The mixture A₂B₂C in a three-dimensional trap, with Gaussian forces

Two bosons A of mass 4, two bosons B of mass 1 and one particle C of mass 2 move in ℝ³, each with p²/2m + ½mx² (ħ = ω = 1). A pair at distance r has V = −0.5 exp(−r²/2.25) for AA, V = −2 exp(−r²/2.25) for AB, V = 0.5 exp(−r²/2.25) for AC, V = 0 for BB and V = 2 exp(−r²/2.25) for BC. E is the ground-state energy.

Bounds, including those on the pairs' levels, are rounded outwards (lower ones down, upper ones up); a tiny safety margin can shift even round values. The gap and percentages come from the printed numbers.

The total mass is 8 + 2 + 2 = 12. Post's identity makes H − 3/2 a sum of pair terms ½wp² + ½kr² + V, with k = mm′/12 and w = (m + m′)²/(12mm′). Bazley's projection certifies their levels.
pair | number | k | w | √(wk) | first order | level ≥
AA | 1 | 4/3 | 1/3 | 0.66667 | 1.0000 − 0.3700 | 0.6250
AB | 4 | 1/3 | 25/48 | 0.41667 | 0.6250 − 1.0309 | −0.6068
AC | 2 | 2/3 | 3/8 | 0.5000 | 0.7500 + 0.3248 | 1.0636
BB | 1 | 1/12 | 1/3 | 0.166667 | 0.2500 + 0 | 0.2499
BC | 2 | 1/6 | 3/8 | 0.2500 | 0.3750 + 0.9295 | 0.8899
So E ≥ 1.5 + 0.6250 − 4 × 0.6068 + 2 × 1.0636 + 0.2499 + 2 × 0.8899 = 3.8547.

The internal kinetic energy of A₂ and B₂ can be reshared, since any normalized mix of pᵢ − P/N, pⱼ − P′/N′ and two species' relative momentum is conjugate to r, with P and P′ their total momenta. A share s from N bosons of total mass M gives like pairs w = 4s/M, and n unlike pairs √w = Σ√(s(N − 1)²/Mn) + √((M + M′)²/12MM′n). A gives 0.533 (was 2/3) to AA, 0.391 (was 1/6) to AB and 0.076 (was 1/6) to AC; B gives 0.909 (was 2/3) to AB, 0.063 (was 1/6) to BB and 0.028 (was 1/6) to BC (0.55 s to optimize).
pair | w, rounded down | √(wk) | first order | level ≥
AA | 0.533 × 1/2 ≥ 0.26650 | 0.596098 | 0.8941 − 0.3810 | 0.5083
AB | [√(0.391 × 1/32) + √(0.909 × 1/8) + √(25/192)]² ≥ 0.65361 | 0.466765 | 0.7001 − 0.9679 | −0.4623
AC | [√(0.076 × 1/16) + √(25/96)]² ≥ 0.33550 | 0.4729 | 0.7094 + 0.3315 | 1.0295
BB | 0.063 × 2 ≥ 0.12600 | 0.10247 | 0.1537 + 0 | 0.1537
BC | [√(0.028 × 1/4) + √(1/6)]² ≥ 0.24197 | 0.2008 | 0.3012 + 1.0511 | 0.8409
Now E ≥ 1.5 + 0.5083 − 4 × 0.4623 + 2 × 1.0295 + 0.1537 + 2 × 0.8409 = 4.0536.

From above take exp(−½Σar²), with a = 1.6 for AA, 0.66 for AB, 0.5 for AC, 0.11 for BB and −0.036 for BC. A pair has ⟨r²⟩ = (3/2)R and ⟨exp(−r²/2.25)⟩ = (1 + R/2.25)^(−3/2), where R is its resistance in a network of conductances a. Modes within A have stiffness 2 × 1.6 + 2 × 0.66 + 1 × 0.5 = 5.02 and within B have stiffness 2 × 0.66 + 2 × 0.11 − 1 × 0.036 = 1.504. Energies are rounded up.
pair | R | (3/4)a(1/m + 1/m′) | (3/4)kR | ⟨V⟩ | all such pairs
AA | 2/5.02 ≈ 0.39841 | 0.6000 | 0.3985 | −0.3915 | 0.6070
AB | (1/2)/5.02 + (1/2)/1.504 + 1/2.5624 ≈ 0.8223 | 0.6188 | 0.2056 | −1.2534 | −1.7160
AC | (1/2)/5.02 + 1/0.92598 ≈ 1.17954 | 0.2813 | 0.5898 | 0.2657 | 2.2736
BB | 2/1.504 ≈ 1.330 | 0.1650 | 0.0832 | 0 | 0.2482
BC | (1/2)/1.504 + 1/0.65327 ≈ 1.8632 | −0.0405 | 0.2329 | 0.8092 | 2.0032
With the centre of mass, E ≤ 4.9160.

So 4.0536 ≤ E ≤ 4.9160. The gap 0.8624 is 11% of the trial state's Σ|⟨V⟩| = 7.55, and resharing closed 19% of Post's. Gaussians of the unrounded widths overshoot the reshared levels by totals of 0.0004 for AA, 0.0426 for AB, 0.0786 for AC, 0.0006 for BB and 0.5972 for BC, leaving 0.1430 for the trial state's extra kinetic energy and rounding. Attraction wins, as E is below the free 7.5.

Changing only AB gives:
V for AB | A's share to AB | Post | reshared | upper
2 exp(−r²/2.25) | 0.057 | 11.739 | 11.795 | 12.410
−exp(−r²/2.25) | 0.275 | 6.488 | 6.568 | 7.287
−4 exp(−r²/2.25) | 0.558 | −1.982 | −1.495 | −0.441